Slowest relaxation of a stirred mixture of 4 species

N particles react by
2A ⇌ A + B, k = 1 forward, 1 back
A + C ⇌ 2B, k = 1 forward, 1 back
A + D ⇌ B + D, k = 1 forward, 1 back
A + D ⇌ C + D, k = 1 forward, 1 back
2B ⇌ B + C, k = 1 forward, 1 back
at rates k·nn′/N, or k·n(n − 1)/N for like reactants. Bound the master equation's least nonzero decay rate Δ, over all compositions, as N → ∞.

All bounds are rounded outwards (lower ones down, upper ones up). The percentage width comes from the printed bounds.

Write dp/dt = −Hp/N. Detailed balance holds at A:B:C:D = 1:1:1:1, so H is similar to a sum of positive terms hᵢⱼ, one for each pair of particles. It conserves n(D). Two particles: H = [[2,−1], [−2,1]] on AA,AB; H = [[1,−2,0], [−1,4,−1], [0,−2,1]] on AC,BB,BC; H = [[2,−1,−1], [−1,1,0], [−1,0,1]] on AD,BD,CD; and H = 0 on any other pair. So a pair term has norm 5.

Upper bounds. The fractions obey a′ = −a² + ab − ac − 2ad + b² + bd + cd, b′ = a² − ab + 2ac + ad − 3b² + bc − bd, c′ = −ac + ad + 2b² − bc − cd, d′ = 0. Near an equilibrium, linear observables are eigenfunctions up to an error of order 1/√N, so each nonzero eigenvalue x of the linearized dynamics is at least Δ. Among the species present, its matrix is minus the Jacobian. For absent species it is instead minus the rate matrix of one such particle in that background, which counts as lost when a reaction leaves two of them. A search for equilibria with low x gave these examples. By composition A:B:C:D,
0:0:1:0 has [[1,0,0,0], [0,1,0,0], [0,0,0,0], [0,0,0,1]], x(x − 1)³ = 0, so Δ ≤ 1.
0:0:0:1 has [[2,−1,−1,0], [−1,1,0,0], [−1,0,1,0], [0,0,0,0]], x²(x − 1)(x − 3) = 0, so Δ ≤ 1.
1:1:1:0 has [[2,−3,1,0], [−3,6,−3,0], [1,−3,2,0], [0,0,0,0]]/3, x²(3x − 1)(x − 3) = 0, so Δ ≤ 1/3.
6:6:6:1 has [[14,−19,5,0], [−19,37,−18,0], [5,−18,13,0], [0,0,0,0]]/19, x²(361x² − 1216x + 471) = 0, so Δ ≤ (32 − √553)/19 ≤ 0.4466.
1:1:1:1 has [[4,−4,0,0], [−4,7,−3,0], [0,−3,3,0], [0,0,0,0]]/4, x²(4x² − 14x + 9) = 0, so Δ ≤ (7 − √13)/4 ≤ 0.8487.
1:1:1:2 has [[6,−5,−1,0], [−5,8,−3,0], [−1,−3,4,0], [0,0,0,0]]/5, x²(25x² − 90x + 69) = 0, so Δ ≤ (9 − 2√3)/5 ≤ 1.108.

Lower bounds. H² sums products of pair terms that coincide (≥ 0), share one particle (T) or are disjoint (R ≥ 0). If T + tR ≥ κH for n particles and some fixed t, averaging over the n-subsets of N particles gives T + tR(n − 3)/(N − 3) ≥ κH(N − 2)/(n − 2). For large N the left side is at most H², so Δ ≥ κ/(n − 2). For n = 3, κ is the least generalized eigenvalue away from the zero mode. On the classes of connected states on which H acts:
AAA,AAB,AAC,ABB,ABC,ACC,BBB,BBC,BCC: H = [[6,−2,0,0,0,0,0,0,0], [−6,4,0,−2,0,0,0,0,0], [0,0,4,−2,−1,0,0,0,0], [0,−2,−2,6,−1,0,0,0,0], [0,0,−2,−2,3,0,−6,0,0], [0,0,0,0,0,2,0,−2,0], [0,0,0,0,−1,0,12,−2,0], [0,0,0,0,0,−2,−6,6,−2], [0,0,0,0,0,0,0,−2,2]], T = [[30,−14,0,4,0,0,0,0,0], [−42,20,4,−14,2,0,0,0,0], [0,4,10,−8,−4,0,6,0,0], [12,−14,−8,20,−2,0,6,0,0], [0,4,−8,−4,10,0,−60,8,0], [0,0,0,0,0,2,12,−6,0], [0,0,2,2,−10,4,102,−26,4], [0,0,0,0,4,−6,−78,30,−6], [0,0,0,0,0,0,12,−6,2]], (κ − 1)(3κ⁷ − 56κ⁶ + 297κ⁵ − 86κ⁴ − 2715κ³ + 4036κ² + 4239κ − 6742) = 0, κ = −2.563
AAD,ABD,ACD,BBD,BCD,CCD: H = [[6,−2,−1,0,0,0], [−4,4,0,−2,−1,0], [−2,0,4,−2,−1,−2], [0,−1,−1,6,−1,0], [0,−1,−1,−2,3,0], [0,0,−1,0,0,2]], T = [[28,−14,−7,6,3,2], [−28,16,6,−12,−2,0], [−14,6,12,−8,−4,−6], [6,−6,−4,18,−3,2], [6,−2,−4,−6,6,0], [2,0,−3,2,0,2]], 40κ⁵ − 465κ⁴ + 1750κ³ − 2437κ² + 720κ + 400 = 0, κ = −0.2663
ADD,BDD,CDD: H = [[4,−2,−2], [−2,2,0], [−2,0,2]], T = [[12,−6,−6], [−6,4,2], [−6,2,4]], (κ − 1)(κ − 3) = 0, κ = 1
That proves nothing.
For n = 4, t = 1, κ is the least generalized eigenvalue away from the zero mode. On the classes of connected states on which H acts:
the 14 states connected to AAAA: κ = −2.160
the 10 states connected to AAAD: κ = −0.1883
AADD,ABDD,ACDD,BBDD,BCDD,CCDD: H = [[10,−3,−2,0,0,0], [−6,7,0,−4,−2,0], [−4,0,7,−2,−2,−4], [0,−2,−1,8,−1,0], [0,−2,−2,−2,5,0], [0,0,−2,0,0,4]], T + R = [[96,−42,−28,16,10,8], [−84,60,18,−44,−14,0], [−56,18,52,−16,−18,−32], [16,−22,−8,48,−4,4], [20,−14,−18,−8,24,4], [8,0,−16,4,2,16]], 137κ⁵ − 3852κ⁴ + 39230κ³ − 180712κ² + 368400κ − 249136 = 0, κ = 1.299
ADDD,BDDD,CDDD: H = [[6,−3,−3], [−3,3,0], [−3,0,3]], T + R = [[36,−18,−18], [−18,12,6], [−18,6,12]], (κ − 2)(κ − 6) = 0, κ = 2
That proves nothing.

Lower bounds on Δ as n grows. Knabe's version uses only the n-particle gap ε and the pair term's norm, and the other columns are κ/(n − 2):
n | largest matrix | gap ε of H ≥ | Knabe (ε − 5)/(n − 2) | t = 0 | t = 1 | t = 100 | seconds
3 | 9 | 0.3991 | none | fails (≈ −2.6) | fails (≈ −2.6) | fails (≈ −2.6) | 0.02
4 | 14 | 0.7146 | none | fails (≈ −1.4) | fails (≈ −1.1) | fails (≈ −0.16) | 0.02
5 | 20 | 1.005 | none | fails (≈ −0.94) | fails (≈ −0.62) | 0.166 | 0.03
7 | 35 | 1.607 | none | fails (≈ −0.54) | fails (≈ −0.26) | 0.299 | 0.05
10 | 65 | 2.584 | none | fails (≈ −0.29) | fails (≈ −0.038) | 0.3239 | 0.1
15 | 135 | 4.257 | none | fails (≈ −0.11) | 0.104 | 0.3283 | 0.3
25 | 350 | 7.595 | 0.112 | 0.0192 | 0.202 | 0.3306 | 3

So 0.3306 ≤ Δ ≤ 1/3, a width of 0.82% of the upper bound. A worst state (uncertified) at n = 25, t = 100 has mean composition 34:32:34:≈0%, against 33:33:33:0% (100% in all before rounding) for the best equilibrium above.